A moment bootstrap for the Hubbard model on a chain with pentagons and three sites per cell at n = 5/3

Spin-½ electrons move on an infinite one-dimensional lattice with sites A, B and C in each cell. Each cell's bonds, with the far end's cell offset in brackets, are of three types:
  α: A–C
  β: B–C, B–A(1)
  γ: A–C(1)
Coordination numbers are 3 for A and C, and 2 for B.

  H = −Σ_bonds t T_ij + Σ_sites U d_i,

with T_ij = Σ_σ (c†_iσ c_jσ + h.c.), n_i = n_i↑ + n_i↓ and d_i = n_i↑ n_i↓. Here t = 1 and U = 4. There are n = 5/3 electrons per site, or 5 per cell, and e is the ground-state energy per site. Which families of operators raise the lower bound on e most?

Bounds on e are rounded outwards (lower ones down, upper ones up). Gaps and percentages come from the rounded bounds.

For any operators O_a, the matrix ⟨O_a† O_b⟩ is positive semidefinite. The expectation values (moments) of a ground state averaged over the symmetries of H obey this. So the least energy of all symmetric moments that do, and that have the given density, is a lower bound, which a sum of squares certifies. Sites are named by position, so B1 is site B of cell 1. The equations of motion
  [c↑(A1), H] = −[c↑(B0) + c↑(C1) + c↑(C2)] + 4 n↓(A1) c↑(A1),
  [c↑(B0), H] = 4 n↓(B0) c↑(B0) − [c↑(C0) + c↑(A1)]
suggest which O to try.

Positive density matrices on single bonds, kept throughout, give e ≥ 1.75598. At that optimum the amplitudes g = ⟨c†_i↑ c_j↑⟩ around site A have Σg² = 2 × 0.1972² + 0.1443² ≈ 0.099, within Pauli's limit ⟨n↑⟩(1 − ⟨n↑⟩) = 0.803 × 0.197 ≈ 0.158. Operators are taken from windows: those of radius 0 to 2, counted in bonds, around the site A0 hold 1, 4 and 9 sites. Taking as O every c_i and c†_i in the largest window gives 1.91666. That optimum has Σg² = 0.125² + 0.178² + 0.130² ≈ 0.064. The site is empty, spin up, spin down or doubly occupied with probabilities 0, 0.1925, 0.1925 and 0.615, for which Cauchy–Schwarz allows 0.1925(√0 + √0.615)² ≈ 0.118. Adding b_iσ = (2n_i,−σ − 1)c_iσ gains nothing at this precision.

Upper bounds come from trial states. Uncorrelated sites, filled at random so as to minimize just the on-site terms, have energy 8/3. A Hartree–Fock state (local spins up to 0.18, a net spin of 0.17 per site) gives e ≤ 2.00497. Matrix-product states of bond dimension 16, 40 and 100 give e ≤ 1.99924, 1.99603 and 1.99473. A gap is the distance from a lower bound to 1.99473, relative to the energy 8/3 − 1.99473 ≈ 0.67194 gained over the uncorrelated sites.

Each round now tries every remaining family and keeps the best. One-site operators fill the window of radius 2, and the others that of radius 1, which has 3 bonds. Here a pair i, j is a bond; l is two bonds from i; ñ_i = n_i − 1; S is the spin. Adjoints and all spin components are included. The 3-site ρ is the density matrix of the sites A0 B0 C0, A0 C0 C1, B0 C0 A1 and A0 B1 C1. A ground state also has ⟨[H, O]⟩ = 0, which is tried for number-conserving O of low degree whose equation needs no new moments. Each entry is the rise of the rounded lower bound, in percent of the distance 0.07807 from 1.91666 to the upper bound, and 0 stands for anything under 0.05.
family | new moments at first | round 1 | round 2 | round 3 | round 4 | round 5 | round 6
{n_i, n_i², S_i, c†_i c_j} | 112 | 0 | 0 | 0.5 | 1.1 | 0 | 0
{c_i c_i, c_i c_j} | 34 | 0 | 0 | 0 | 0 | 0 | 0
ñ_i c_j | 74 | 8.6 | 2.0 | 1.4 | 2.0 | 1.2 | kept
S_i c_j | 74 | 22.8 | kept | kept | kept | kept | kept
c†_i c_j c_j | 71 | 0 | 3.2 | 2.1 | 0.6 | 1.1 | 1.1
{c†_i b_j, b†_i b_j} | 45 | 4.8 | 0 | 0 | 0.1 | 0 | 0
S_i b_j | 74 | 17.1 | 2.8 | 1.7 | 0.8 | 1.2 | 0.8
ñ_i b_j | 74 | 6.8 | 2.5 | 1.2 | 1.7 | 0.8 | 0.3
c†_i c_l | 18 | 0 | 0 | 0 | 0 | 0 | 0
ñ_i c_l | 93 | 2.7 | 4.7 | 1.2 | 2.1 | kept | kept
S_i c_l | 95 | 4.7 | 7.7 | kept | kept | kept | kept
3-site ρ | 269 | 0 | 6.4 | 4.4 | kept | kept | kept
⟨[H, O]⟩ = 0 | 0 | 0 | 0.6 | 0.5 | 0.7 | 0.7 | 0.7
Once S_i c_j is in, the gain from 3-site ρ grows from 0% to 6.4%. Once S_i c_j is in, the gain from c†_i c_j c_j grows from 0% to 3.2%. Most of what S_i b_j offered in round 1 is also supplied by S_i c_j. Most of what ñ_i c_j offered in round 1 is also supplied by S_i c_j.

In the ladder each row adds to those above it. The last columns are some uncertified means at one optimum. Sums and limits use their unrounded values.
added | moments | largest matrix | seconds for this solve alone | lower bound | gap | d_i on A and C | d_i on B | T_ij on α | T_ij on β | T_ij on γ | Σg² | its Cauchy–Schwarz limit
bonds only | 30 | 4 | <0.1 | 1.75598 | 36% | 0.606 | 0.789 | 0.789 | 0.577 | 0.789 | 0.099 | 0.119
c_i | 42 | 9 | <0.1 | 1.91666 | 12% | 0.615 | 0.769 | 0.500 | 0.519 | 0.712 | 0.064 | 0.118
b_i | 73 | 18 | <0.1 | 1.91666 | 12% | 0.615 | 0.769 | 0.500 | 0.519 | 0.712 | 0.064 | 0.118
S_i c_j | 147 | 24 | <0.1 | 1.93447 | 9.0% | 0.626 | 0.755 | 0.506 | 0.521 | 0.676 | 0.062 | 0.133
S_i c_l | 242 | 30 | 0.1 | 1.94046 | 8.1% | 0.625 | 0.758 | 0.508 | 0.518 | 0.665 | 0.061 | 0.134
3-site ρ | 453 | 30 | 0.4 | 1.94391 | 7.6% | 0.628 | 0.753 | 0.494 | 0.528 | 0.652 | 0.059 | 0.134
ñ_i c_l | 531 | 36 | 0.5 | 1.94554 | 7.3% | 0.628 | 0.753 | 0.488 | 0.530 | 0.651 | 0.059 | 0.134
ñ_i c_j | 565 | 42 | 0.6 | 1.94646 | 7.2% | 0.628 | 0.754 | 0.487 | 0.531 | 0.651 | 0.059 | 0.135
c†_i c_j c_j | 617 | 48 | 0.4 | 1.94735 | 7.1% | 0.629 | 0.753 | 0.485 | 0.532 | 0.650 | 0.059 | 0.135
all the others at once | 902 | 60 | 1 | 1.94869 | 6.9% | 0.626 | 0.759 | 0.489 | 0.524 | 0.659 | 0.059 | 0.136

From the bound 1.94735 after round 6, leaving out c_i costs 0.03396; S_i c_l costs 0.00428; S_i c_j costs 0.00412; b_i costs 0.00288; 3-site ρ costs 0.00249; ñ_i c_l costs 0.00126; ñ_i c_j costs 0.00099; c†_i c_j c_j costs 0.00089.

The gap 0.04604 of the best bound splits among the terms of H by the difference of their uncertified means:
term | coefficient per site | mean in the bound | in the best trial state | part of the gap
d_i on A and C | 8/3 | 0.6259 | 0.6286 | 0.007
d_i on B | 4/3 | 0.75907 | 0.75914 | 0.00009
T_ij on α bonds | −1/3 | 0.4894 | 0.5099 | −0.007
T_ij on β bonds | −2/3 | 0.5244 | 0.4857 | 0.026
T_ij on γ bonds | −1/3 | 0.6592 | 0.5998 | 0.020

Result: 1.94869 ≤ e ≤ 1.99473, a gap of 6.9%. The best mean-field energy found, 2.00497, is too high by 0.01024 to 0.05628.